The third gap of the optical superlattice cos 2x + 1.5 cos 4x

An atom on the infinite line has H = −d²/dx² + V with V = cos 2x + 1.5 cos 4x, of period π, in recoil units. Bound the gap between bands 3 and 4.

Bounds are rounded outwards (lower ones down, upper ones up). Percentages, and bounds on the gap for this V, come from the printed numbers.

V is even, so by Floquet theory gap n lies between the levels aₙ and bₙ that grow out of cos nx and sin nx. Here they are a₃ and b₃, of antiperiod π. Subdividing the period proves V ≥ v = −1.59, against −2.5 from the amplitudes alone.

a₃ is the second level among cos x, cos 3x, cos 5x, …, where
V cos x = 0.5 cos x + 1.25 cos 3x + 0.75 cos 5x
V cos 3x = 1.25 cos x + 0.5 cos 5x + 0.75 cos 7x
V cos 5x = 0.75 cos x + 0.5 cos 3x + 0.5 cos 7x + 0.75 cos 9x
Twice the mean of f(H − E)g, for f and g up to cos 5x, is the matrix

  [1.5 − E, 1.25, 0.75]
  [1.25, 9 − E, 0.5]
  [0.75, 0.5, 25 − E]

At E = 9.18 its pivots in Gaussian elimination (exact in sign) are −7.68, 0.0235 and −0.608. As two are negative, min–max gives a₃ < 9.18. On the omitted waves H − E ≥ q² + v − E, where q ≥ 7 is the wave number. So the Schur complement is at least the matrix minus Σ uuᵀ/(q² + v − E), with u each wave's column of couplings. For the lower bound take E = 9.165:

omitted | u | denominator
cos 7x | (0, 0.75, 0.5) | 49 − 1.59 − 9.165 = 38.245
cos 9x | (0, 0, 0.75) | 81 − 1.59 − 9.165 = 70.245

The entries that change are
(2, 2): −0.165 − 0.5625/38.245 ≈ −0.179708
(2, 3): 0.5 − 0.375/38.245 ≈ 0.490195
(3, 3): 15.835 − 0.25/38.245 − 0.5625/70.245 ≈ 15.820456

The pivots become −7.67, 0.0241 and 0.353. As only one is negative, a₃ ≥ 9.165.

b₃ is the second level among sin x, sin 3x, sin 5x, …, where
V sin x = −0.5 sin x − 0.25 sin 3x + 0.75 sin 5x
V sin 3x = −0.25 sin x + 0.5 sin 5x + 0.75 sin 7x
V sin 5x = 0.75 sin x + 0.5 sin 3x + 0.5 sin 7x + 0.75 sin 9x
Up to sin 5x the matrix is

  [0.5 − E, −0.25, 0.75]
  [−0.25, 9 − E, 0.5]
  [0.75, 0.5, 25 − E]

At E = 8.994 its pivots are −8.49, 0.0134 and −1.03. As two are negative, b₃ < 8.994. For the lower bound take E = 8.979:

omitted | u | denominator
sin 7x | (0, 0.75, 0.5) | 49 − 1.59 − 8.979 = 38.431
sin 9x | (0, 0, 0.75) | 81 − 1.59 − 8.979 = 70.431

The entries that change are
(2, 2): 0.021 − 0.5625/38.431 ≈ 0.006363
(2, 3): 0.5 − 0.375/38.431 ≈ 0.490242
(3, 3): 16.021 − 0.25/38.431 − 0.5625/70.431 ≈ 16.006508

The pivots become −8.48, 0.0137 and 0.117. As only one is negative, b₃ ≥ 8.979.

So 0.171 ≤ a₃ − b₃ ≤ 0.201. With other numbers of waves in each sector:

waves | b₃ | a₃ | uncertainty/gap | time
2 | [8.976, 9.008] | [9.162, 9.203] | 39% | 3 ms
3 | [8.979, 8.994] | [9.165, 9.180] | 16% | 3 ms
4 | [8.979649, 8.979665] | [9.166054, 9.166077] | 0.021% | 3 ms
5 | [8.9796494, 8.9796512] | [9.1660552, 9.1660570] | 0.0019% | 3 ms
6 | [8.97964951, 8.97964952] | [9.16605531, 9.16605532] | 1.1×10⁻⁵% | 3 ms

The gap therefore lies in [0.18640579, 0.18640581].

Perturbatively, a₃ − b₃ is about twice the amplitude for scattering from wave number −3 to 3. Keeping only forward steps:
−3 → −1 → 1 → 3: 0.5×0.5×0.5/(8×8) ≈ 0.001953
−3 → −1 → 3: 0.5×0.75/8 ≈ 0.04688
−3 → 1 → 3: 0.75×0.5/8 ≈ 0.04688
Twice their sum is about 0.191, which is 1.02 times the true value.

Changing one amplitude:

amplitude of cos 4x | a₃ − b₃
−1.5 | [−0.180, −0.179]
0 | [0.00388, 0.00389]
0.75 | [0.0966, 0.0967]
1.5 | [0.186, 0.187]
3 | [0.347, 0.348]
4.5 | [0.474, 0.475]

The change of sign proves that gap 3 closes for some amplitude between −1.5 and 0.